Building a superpotential for a cored logarithmic potential, one function at a time

In the continuum in three dimensions, H = −∇² + V(r) (ħ = 1, mass ½), with V(r) = 10 ln(1 + r²). Bound the lowest level E with ℓ = 3 and with ℓ = 6 by factorizing H. Errors are relative to the kinetic energy.

Bounds are rounded outwards (lower ones down, upper ones up). Errors come from the printed numbers, unless stated otherwise.

For ℓ = 3 and any φ(r), let A = d/dr − 4/r + φ. On reduced radial functions H = A†A + L, where L = V + φ′ + 8φ/r − φ², so E ≥ inf L (Barta), as A†A ≥ 0. If the solution of Au = 0 has a finite norm and energy, it gives the upper bound ⟨L⟩. Maximizing inf L is a convex problem. Of 27 candidate terms, each step adds the one that does best and can be rounded and proved in interval arithmetic, with near ties going to the shorter formula. A few of the others, picked by rank, are compared with it, using unrounded and uncertified optima. The tables give each step's bounds, L at a few radii, and the time to round and prove the lower bound. Errors are measured from the middle of the node count's interval.

1. Alone, r/√(4 + r²) leaves an error of 4.6%. Using r e^(−0.2r) instead would make it 1.4 times as large, and using r/(4 + r²) instead would make it 2.0 times as large. With φ = 4.36r/√(4 + r²), L = 10 ln(1 + r²) + 39.24/√(4 + r²) − 19.0096r²/(4 + r²) − 4.36r²/(4 + r²)^(3/2) ≥ 19.62, tightest at r ≈ 0 and 2.3. Here u = r⁴ exp(−4.36√(4 + r²)).
2. Adding e^(−2r) removes 87% of the error. That gain would be 98% as large with 1/r, 97% with r/(0.25 + r²) and 93% with r e^(−4r²). With φ = 4.16r/√(4 + r²) + 0.24e^(−2r), L = 10 ln(1 + r²) + 37.44/√(4 + r²) − 17.3056r²/(4 + r²) − 4.16r²/(4 + r²)^(3/2) + 1.92e^(−2r)/r − 0.48e^(−2r) − 1.9968r e^(−2r)/√(4 + r²) − 0.0576e^(−4r) ≥ 19.902, tightest at r ≈ 0.86 and 1.7. Here u = r⁴ exp(0.12e^(−2r) − 4.16√(4 + r²)).
3. Adding r e^(−0.2r) removes 51% of the error. That gain would be 99.7% as large with r/√(25 + r²), 60% with 1/(5 + r) and under 1% with 1/r. With φ = 2.4r/√(4 + r²) + 0.5e^(−2r) + 0.949r e^(−0.2r), φ′ = 9.6/(4 + r²)^(3/2) − e^(−2r) + 0.1898(5 − r)e^(−0.2r) and L ≥ 19.924, tightest at r ≈ 1.2 and 1.9.
4. Adding 1/r removes 77% of the error. That gain would be 99% as large with r e^(−0.04r²). With φ = −3r/√(4 + r²) − 3.85e^(−2r) + 3.5385r e^(−0.2r) + 0.866/r, φ′ = −12/(4 + r²)^(3/2) + 7.7e^(−2r) + 0.7077(5 − r)e^(−0.2r) − 0.866/r² and L ≥ 19.9406, tightest at r ≈ 1.4 and 2.2.
5. Adding r e^(−0.04r²) removes 91% of the error. That gain would be 23% as large with r/√(25 + r²). With φ = −0.88r/√(4 + r²) − 1.14e^(−2r) + 3.677r e^(−0.2r) + 0.2322/r − 0.83026r e^(−0.04r²), φ′ = −3.52/(4 + r²)^(3/2) + 2.28e^(−2r) + 0.7354(5 − r)e^(−0.2r) − 0.2322/r² + 0.0332104(2r² − 25)e^(−0.04r²) and L ≥ 19.9451, tightest at r ≈ 1.4 and 2.1.

A validated node count gives 19.945527 < E < 19.945528, with a kinetic energy near 7.05.
step | lower | error | upper | error | L(0.7) | L(1.2) | L(1.6) | L(2.1) | L(3) | time
1 | 19.62 | 4.6% | 19.9533 | 0.11% | 20.21 | 20.22 | 19.94 | 19.66 | 19.91 | 30 ms
2 | 19.902 | 0.62% | 19.9476 | 0.029% | 19.946 | 19.927 | 19.907 | 19.951 | 20.627 | 90 ms
3 | 19.924 | 0.31% | 19.94596 | 0.0061% | 20.299 | 19.925 | 19.932 | 19.928 | 20.253 | 0.1 s
4 | 19.9406 | 0.070% | u ∉ L² | – | 19.9728 | 19.9425 | 19.9415 | 19.9408 | 20.069 | 0.2 s
5 | 19.9451 | 0.0061% | u ∉ L² | – | 19.95062 | 19.94530 | 19.94515 | 19.94511 | 19.94674 | 0.4 s

Refitting without one term multiplies the final unrounded error by 7.1 (r/√(4 + r²)), 12 (e^(−2r)), 67 (r e^(−0.2r)), 12 (1/r) and 12 (r e^(−0.04r²)). At step 5 the dual optimum (uncertified), the lowest-energy distribution that these terms can't rule out, puts probabilities 0.087, 0.536, 0.372 and 0.005 at r ≈ 0.860, 1.42, 2.13 and 3.78. Its ⟨r⟩ ≈ 1.65 and ⟨V⟩ ≈ 12.9 compare with the true 1.65 and 12.9.

For ℓ = 6, L = V + φ′ + 14φ/r − φ².

1. Alone, r/√(4 + r²) leaves an error of 1.9%. Using r e^(−0.2r) instead would make it 1.3 times as large, and using a constant instead would make it 4.0 times as large. With φ = 3.75r/√(4 + r²), L = 10 ln(1 + r²) + 56.25/√(4 + r²) − 14.0625r²/(4 + r²) − 3.75r²/(4 + r²)^(3/2) ≥ 28.08, tightest at r ≈ 2.6. Here u = r⁷ exp(−3.75√(4 + r²)).
2. Adding r e^(−0.2r) removes 25% of the error. That gain would be 15% as large with r e^(−4r²). With φ = 2r/√(4 + r²) + 0.91r e^(−0.2r), L = 10 ln(1 + r²) + 13.65e^(−0.2r) − 0.182r e^(−0.2r) + 30/√(4 + r²) − 0.8281r²e^(−0.4r) − 3.64r²e^(−0.2r)/√(4 + r²) − 4r²/(4 + r²) − 2r²/(4 + r²)^(3/2) ≥ 28.12, tightest at r ≈ 2.7. Here u = r⁷ exp(−2√(4 + r²) + 22.75e^(−0.2r) + 4.55r e^(−0.2r)).
3. Adding r e^(−0.04r²) removes 99% of the error. That gain would be 80% as large with r/(25 + r²). With φ = −0.583r/√(4 + r²) + 3.234r e^(−0.2r) − 0.78756r e^(−0.04r²), φ′ = −2.332/(4 + r²)^(3/2) + 0.6468(5 − r)e^(−0.2r) + 0.0315024(2r² − 25)e^(−0.04r²) and L ≥ 28.2396, tightest at r ≈ 1.6 and 2.6.

A validated node count gives 28.24079 < E < 28.24080, with a kinetic energy near 8.51.
step | lower | error | upper | error | L(1) | L(2) | L(2.5) | L(3.1) | L(4) | time
1 | 28.08 | 1.9% | 28.2481 | 0.086% | 28.94 | 28.29 | 28.09 | 28.22 | 28.99 | 40 ms
2 | 28.12 | 1.4% | 28.2441 | 0.039% | 28.51 | 28.31 | 28.15 | 28.18 | 28.76 | 80 ms
3 | 28.2396 | 0.014% | u ∉ L² | – | 28.3120 | 28.2414 | 28.2398 | 28.2414 | 28.2412 | 0.2 s

At step 3 the dual optimum (uncertified), the lowest-energy distribution that these terms can't rule out, puts probabilities 0.164, 0.790 and 0.046 at r ≈ 1.56, 2.63 and 4.29. Its ⟨r⟩ ≈ 2.53 and ⟨V⟩ ≈ 19.7 compare with the true 2.53 and 19.7.

These factorizations alone put the excitation energy between 8.2936 and 8.2990.